Delsarte–Yudin bounds for 16 quaternionic lines on ℍP² with the Riesz repulsion 1/r¹²

N = 16 lines in quaternionic 3-space act as classical particles. Unit vectors x and y have the distance r = √(1 − |⟨x,y⟩|²). The energy E sums 1/r¹² over all 120 pairs, and E₀ is its minimum.

Bounds are rounded outwards (lower ones down, upper ones up). Gaps come from the printed bounds.

With t = |⟨x,y⟩|², a pair has f(t) = 1/(1 − t)⁶. The zonal polynomials of ℍP² are P₁ = (3t − 1)/2, P₂ = (28t² − 21t + 3)/10, P₃ = (30t³ − 36t² + 12t − 1)/5, P₄ = (99t⁴ − 165t³ + 90t² − 18t + 1)/7, … By the addition theorem, each structure factor S_k = 1 + (1/8) Σ_pairs P_k(t) is a sum of squares. For h = Σ c_k P_k,
E = 128 c₀ − 8 h(1) + Σ_pairs (f − h) + 8 Σ_(k≥1) c_k S_k,
so E₀ ≥ 128 c₀ − 8 h(1) if h ≤ f and c₁, c₂, … ≥ 0.

Where should h touch f? The uniform moments are ⟨t^j⟩ = 1/3, 1/7, 1/14, … If S₁ to S_m vanished, a particle's 15 partners would have Σ t^j = 16⟨t^j⟩ − 1 = 13/3, 9/7, 1/7, … up to j = m. Rule m, the Gauss or Radau quadrature for these sums, puts w partners at each root t of a polynomial. As f's derivatives are nonnegative, its Hermite interpolant there is an h ≤ f. Each has c_k ≥ 0, and proves E₀ ≥ 8 Σ w f. The last column is the rule's own 1 + Σ w P_(m+1)(t), which no real configuration can make negative. All entries are calculated from the unrounded t and w.
m | polynomial | t (w) | f(t) | lower bound | S_(m+1)
1 | 45t − 13 | 0.289 (15) | 7.733 | 928.0 | −0.095
2 | t(91t − 27) | 0 (0.4), 0.297 (14.6) | 1.000, 8.264 | 968.6 | 1.4
At m = 3, 28t² + 189t − 57 has a root outside (0, 1). Rule 2 has S₄ = 1.1, S₅ = 0.75, S₆ = 1.1, S₇ = 1.0, S₈ = 0.96, and nothing negative up to k = 14, so by duality those degrees add nothing.

For an explicit h of degree 2, round the nodes to 0, 0.3, 0.3 (doubled where h is tangent). Calculated unrounded and shown to 3 decimals, f's divided differences are
order 0: 1, 8.5, 8.5
order 1: 25, 72.856
order 2: 159.521
h = 1 + 25t + 159.521t(t − 0.3)
= 1 − 22.857t + 159.521t²
= 16.17 + 64.523 P₁ + 56.972 P₂.
Here f − h = t(t − 0.3)² f⁽³⁾(ξ)/6 ≥ 0, h(1) = 137.7 and E₀ ≥ 968.

The best of 1000 numerical descents has, numerically, 2 kinds of site (13 + 3). Its pairs lie at t = 0 (×3), 5/18 (×78), 1/3 (×39), where f = 1.000, 7.047, 11.39. Its verified energy gives 968.6 ≤ E₀ ≤ 996.9. Relative to the upper bound, the gap is 6.9% at degree 1 and 2.8% at 2.

Of the remaining gap of 28.3, Σ (f − h) supplies 63.6% (all shares are uncertified, and from unrounded values). Here the trial's pairs are assigned to the relaxed optimum's nearest shell in t:
r | partners, relaxed | partners, trial | share of gap
0.839 | 14.6 | 14.63 | 63.6%
1.000 | 0.40 | 0.38 | under 0.1%
The S_k supply 36.4%. Forbidding P_k at degree 2 adds the last column to the relative gap. A 0 means zero within the solvers' tolerance.
k | c_k | relaxed S_k | trial S_k | share of gap | loss
1 | 63.2 | 0 | 0 | 0% | 85%
2 | 55.4 | 0 | 0.023 | 36.4% | 4.1%

No slack term can exceed the gap, so a ground state has every r ≥ 0.71 (by interval bounds on the last f − h; the trial's least is 0.816) and S₁ ≤ 28.3/(8c₁) ≤ 0.056.